How low can the energy of IrF₆ go?

131 nonrelativistic electrons move in the continuum among 7 fixed point nuclei: one of charge 77 and six of charge 9. All Coulomb terms are included. E is the infimum of the ground-state energy, in hartrees, over all positions of the nuclei. Bound it by hand.

Final and intermediate bounds are rounded outwards (lower ones down, upper ones up) unless marked ≈, with the constant K rounded down. Gaps come from the printed bounds.

1. The united atom. Drop every repulsion, and give a nucleus of charge Z the share Z/131 of the kinetic energy. The Hamiltonian becomes an average of bare atoms of charge 131, whose shells fill as 2, 8, 18, 32, 50, 21:
E ≥ −(17161/2)·(2 + 8/4 + 18/9 + 32/16 + 50/25 + 21/36) ≥ −90820.

2. The nearest nucleus. The potential is linear in each nuclear charge, so at worst each is 0 or 77. By Baxter's inequality the whole potential energy is at least −Σ 155/dᵢ, where dᵢ is electron i's distance from the nearest nucleus. The kinetic energy at density ρ is at least K∫ρ^(5/3) (Lieb–Thirring), with K = 2.23 (Frank, Hundertmark, Jex and Nam), and Kρ^(5/3) − Wρ ≥ −cW₊^(5/2) with c = 0.4(0.6/K)^(3/2). Here c ≤ 0.0559. For W = 155/d − 155/0.09, ∫W₊^(5/2) ≤ 7·(5π²/4)·155^(5/2)·√0.09 ≤ 7750000, so
E ≥ −0.0559·7750000 − 131·155/0.09 = −5929525/9 ≥ −658840.

3. Teller's theorem. By Lieb and Oxford, Σ 1/rᵢⱼ averages at least the Hartree energy D less 1.68∫ρ^(4/3). Since 1.68ρ^(4/3) ≤ 0.08ρ^(5/3) + 0.84²ρ/0.08, that costs 0.84²·131/0.08 ≤ 1156 and leaves K = 2.15, with c ≤ 0.0590. What remains is a Thomas–Fermi functional, in which atoms never bind, so each nucleus can be treated alone. The tangent to D at a cloud that screens Z/r to W = Z/(r(1 + ar)²) costs 0.4Z²a, and ∫W^(5/2) = (35π²/32)Z^(5/2)/√a.
Ir, with a = 3.7: 0.4·77²·3.7 + 0.0590·(35π²/32)·77^(5/2)/√3.7 ≤ 26010
F, with a = 1.8: 0.4·9²·1.8 + 0.0590·(35π²/32)·9^(5/2)/√1.8 ≤ 173.7
So E ≥ −26010 − 6·173.7 − 1156 ≥ −28210.

4. Separate atoms as the trial state. For this bound, take the fillings 1s² 2p⁶ 2s² 3d¹⁰ 3s² 3p⁶ 4f¹⁴ 4s² 4p⁶ 4d¹⁰ 5g¹⁷ and 1s² 2p⁶ 2s¹, which needn't be the atom's own. Average over determinants and drop exchange. By Newton's theorem each pair repels by at most ⟨1/r⟩ of its later member, so each subshell sees a point charge Z* and can be hydrogenic. Within a nodeless one there is a further factor 1 − C(4n, 2n)/16ⁿ, at most 5/8 for 1s, 0.73 for 2p, 0.78 for 3d, 0.81 for 4f and 0.83 for 5g. Some combination of hydrogenic 3d and 4d is orthogonal to the 3d already chosen, and serves as 4d with energy at most −Z*²/32; likewise for 2s, 3s, 3p, 4s and 4p.
Ir 1s²: Z* = 77 − 5/16 = 76.6875, energy −2·76.6875²/2 ≤ −5880
Ir 2p⁶: Z* = 77 − 2 − 2.5·0.73 = 73.175, energy −6·73.175²/8 ≤ −4015
Ir 2s²: Z* = 77 − 8 − 0.5 = 68.5, energy −2·68.5²/8 ≤ −1173
Ir 3d¹⁰: Z* = 77 − 10 − 4.5·0.78 = 63.49, energy −10·63.49²/18 ≤ −2239
Ir 3s²: Z* = 77 − 20 − 0.5 = 56.5, energy −2·56.5²/18 ≤ −354
Ir 3p⁶: Z* = 77 − 22 − 2.5 = 52.5, energy −6·52.5²/18 ≤ −918
Ir 4f¹⁴: Z* = 77 − 28 − 6.5·0.81 = 43.735, energy −14·43.735²/32 ≤ −836
Ir 4s²: Z* = 77 − 42 − 0.5 = 34.5, energy −2·34.5²/32 ≤ −74
Ir 4p⁶: Z* = 77 − 44 − 2.5 = 30.5, energy −6·30.5²/32 ≤ −174
Ir 4d¹⁰: Z* = 77 − 50 − 4.5 = 22.5, energy −10·22.5²/32 ≤ −158
Ir 5g¹⁷: Z* = 77 − 60 − 8·0.83 = 10.36, energy −17·10.36²/50 ≤ −36
F 1s²: Z* = 9 − 5/16 = 8.6875, energy −2·8.6875²/2 ≤ −75.47
F 2p⁶: Z* = 9 − 2 − 2.5·0.73 = 5.175, energy −6·5.175²/8 ≤ −20.08
F 2s¹: Z* = 9 − 8 = 1, energy −1²/8 ≤ −0.12
Adding the atoms, E ≤ −15857 − 6·95.67 ≤ −16430.

Result: −28210 ≤ E ≤ −16430. Relative to the trial state's total binding, 16430, the gaps are 453% (united atom), 3910% (Baxter and Lieb–Thirring) and 71.7% (Teller). Step 1 isn't extensive: for 5 copies of IrF₆ the united atom gives −(429025/2)·(2 + 8/4 + 18/9 + 32/16 + 50/25 + 72/36 + 98/49 + 128/64 + 162/81 + 85/100) ≈ −4044000, below step 2's −3294200.